Casimir bounds for spins 1/2 on an 11-site fragment of the triangular lattice

All 11 sites have spin s = 1/2. H = Σ J Sᵢ·Sⱼ over 14 bonds:
J = 2 on 1–2, 2–4, 3–5, 4–5, 7–8, 7–9, 8–10, 10–11
J = 1 on 2–3, 3–4, 4–6, 6–8, 8–9, 9–10
Bound E₀, the lowest of its 2048 energies, by splitting H into solvable pieces.

Bounds are rounded outwards (lower ones down, upper ones up). Gaps, the slack and its shares come from the printed numbers.

If H is a sum of pieces, E₀ is at least the sum of their lowest eigenvalues. S(A) sums the spins on the sites A, so S(A)² = Σ s(s+1) + 2Σ Sᵢ·Sⱼ. Two such spins of sizes a and b, coupled to c (written a ⊗ b → c), have S(A)·S(B) = [c(c+1) − a(a+1) − b(b+1)]/2. Images are under (1 11)(2 10)(3 9)(4 8)(5 7).

Minimizing each bond, E₀ ≥ −8×2×(1/2)×(1/2 + 1) − 6×(1/2)×(1/2 + 1) = −16.5. That would need S₄·S(2,3,5,6) = −4×0.75 = −3, below its minimum −1.5.

A star is a site with some of its neighbours. A linear program shares the couplings among stars:
  0.5 S₂·S(1,3,4) ≥ −0.5×(1/2)×(3/2 + 1) = −0.625; likewise S₁₀·S(8,9,11)
  0.5 S₃·S(2,4,5) ≥ −0.5×(1/2)×(3/2 + 1) = −0.625; likewise S₉·S(7,8,10)
  0.5 S₄·S(3,5,6) ≥ −0.5×(1/2)×(3/2 + 1) = −0.625; likewise S₈·S(6,7,9)
  1.5 S₂·S(1,4) ≥ −1.5×(1/2)×(1 + 1) = −1.5; likewise S₁₀·S(8,11)
  1.5 S₅·S(3,4) ≥ −1.5×(1/2)×(1 + 1) = −1.5; likewise S₇·S(8,9)
  0.5 S₆·S(4,8) ≥ −0.5×(1/2)×(1 + 1) = −0.5
Pairs in several pieces get their full J: 1.5 + 0.5 = 2 on 1–2, 2–4, 3–5, 4–5; 2×0.5 = 1 on 2–3, 3–4, 4–6 (and pairs equivalent by symmetry). So E₀ ≥ −2×0.625 − 2×0.625 − 2×0.625 − 2×1.5 − 2×1.5 − 0.5 = −10.25. No weights do better: ⟨Sᵢ·Sⱼ⟩ = −0.75 on 1–2, 10–11; −0.25 on 2–3, 2–4, 8–10, 9–10; −0.375 on 3–4, 4–5, 7–8, 8–9; −0.625 on 3–5, 7–9; −0.5 on 4–6, 6–8 obeys all such inequalities at this energy. But it makes S(3,4,5)² = 2.25 + 2×(−2×0.375 − 0.625) = −0.5, below its minimum 0.75.

Adding triangles:
  S₂·S(1,3,4) ≥ −(1/2)×(3/2 + 1) = −1.25; likewise S₁₀·S(8,9,11)
  S₂·S(1,4) ≥ −(1/2)×(1 + 1) = −1; likewise S₁₀·S(8,11)
  S(3,4,5)² ≥ (1/2)×(3/2) = 0.75; likewise S(7,8,9)²
  S₆·S(4,8) ≥ −(1/2)×(1 + 1) = −1
  −S₃·S₄ ≥ −(1/2)×(1/2) = −0.25; likewise S₈·S₉
Pairs in several pieces get their full J: 2×1 = 2 on 1–2, 2–4; 2 − 1 = 1 on 3–4 (and pairs equivalent by symmetry). Subtract the squares' s(s+1) terms, 6×0.75 = 4.5. So E₀ ≥ −2×1.25 − 2×1 + 2×0.75 − 1 − 2×0.25 − 4.5 = −9. Bicliques such as S(2,5)·S(3,4) gain nothing.

Any state's mean energy bounds E₀ from above. A collinear state with 2, 5, 6, 7, 10 down frustrates 3–4, 8–9 and gives −8×0.5 − 4×0.25 + 2×0.25 = −4.5. In a coupled state Sᵢ acts as gᵢS(A) (projection theorem), with g = 1 at first. Joining A to B adds the energy K times the product S(A)·S(B), where K = Σ J gᵢgⱼ over the bonds between them:
  Align S(3,4) to 1: g = 1/2, inner bonds 1×0.25 = 0.25.
  Align S(8,9) to 1: g = 1/2, inner bonds 1×0.25 = 0.25.
  S(3,4) with S₅, 1 ⊗ 1/2 → 1/2: product (0.75 − 2 − 0.75)/2 = −1, K = 2×2×(1/2) = 2, energy −2; g scales by (2 − 1)/0.75 = 4/3 and −1/3.
  S₁ with S(3,4,5), 1/2 ⊗ 1/2 → 1: product (2 − 0.75 − 0.75)/2 = 0.25, K = 0, energy 0; g scales by 1/2 and 1/2.
  S₇ with S(8,9), 1/2 ⊗ 1 → 1/2: product (0.75 − 0.75 − 2)/2 = −1, K = 2×2×(1/2) = 2, energy −2; g scales by (0.75 − 1)/0.75 = −1/3 and 4/3.
  S(1,3,4,5) with S₂, 1 ⊗ 1/2 → 1/2: product (0.75 − 2 − 0.75)/2 = −1, K = 2×(1/2) + 1×(1/3) + 2×(1/3) = 2, energy −2; g scales by (2 − 1)/0.75 = 4/3 and −1/3.
  S(7,8,9) with S₁₁, 1/2 ⊗ 1/2 → 1: product (2 − 0.75 − 0.75)/2 = 0.25, K = 0, energy 0; g scales by 1/2 and 1/2.
  S(7,8,9,11) with S₁₀, 1 ⊗ 1/2 → 1/2: product (0.75 − 2 − 0.75)/2 = −1, K = 2×(1/3) + 1×(1/3) + 2×(1/2) = 2, energy −2; g scales by (2 − 1)/0.75 = 4/3 and −1/3.
  S(1…5) with S(7…11), 1/2 ⊗ 1/2 → 1: product (2 − 0.75 − 0.75)/2 = 0.25, K = 0, energy 0; g scales by 1/2 and 1/2.
  S(1…5,7…11) with S₆, 1 ⊗ 1/2 → 1/2: product (0.75 − 2 − 0.75)/2 = −1, K = 2×1×(2/9) = 4/9, energy −4/9.
So E₀ ≤ 2×0.25 − 4×2 − 4/9 = −143/18, with S = 1/2.

method | certified E₀ | relative gap to −8.3047
14 bonds | ≥ −16.5000 | 98.7%
+ 41 stars | ≥ −10.2500 | 23%
+ 4 triangles | ≥ −9.0000 | 8.4%
+ 2 bicliques | ≥ −9.0000 | 8.4%
+ mixtures of S(A)², S(B)², S(A)·S(B) on pairs, ≤ 6 connected sites, stars or bicliques (<0.1 s) | ≥ −9.0000 | 8.4%
SDP, ⟨O†O⟩ ≥ 0 for O linear in the spins (30 moments, <0.1 s) | ≥ −13.5001 | 63%
SDP, O quadratic (540 moments, 0.3 s) | ≥ −8.3147 | 0.12%
collinear | ≤ −4.5000 | 46%
coupled | ≤ −7.9444 | 4.3%
diagonalization (blocks ≤ 165, <0.1 s) | −8.3048 to −8.3047 | 0

Uncertified ⟨Sᵢ·Sⱼ⟩, averaged over images, in the ground state (coupled state in brackets): −0.559 (−0.500) on 1–2, −0.219 (−0.333) on 2–3, −0.372 (−0.333) on 2–4, 0.212 (0.250) on 3–4, −0.626 (−0.500) on 3–5, −0.323 (−0.500) on 4–5, −0.385 (−0.222) on 4–6. The last split's slack, −8.3047 + 9 = 0.6953, divides among its pieces by how far their means in that state (from unrounded correlations) exceed their minima:
piece | mean | minimum | share with images
S₆·S(4,8) | −0.77 | −1 | 33%
S₂·S(1,3,4) | −1.151 | −1.25 | 28%
S₂·S(1,4) | −0.932 | −1 | 20%
−S₃·S₄ | −0.212 | −0.25 | 11%
S(3,4,5)² | 0.777 | 0.75 | 8%

Diagonalization finds S = 1/2 for the ground state. It puts other total spins, led by 3/2, above −7.5185, so at least 0.7862 higher.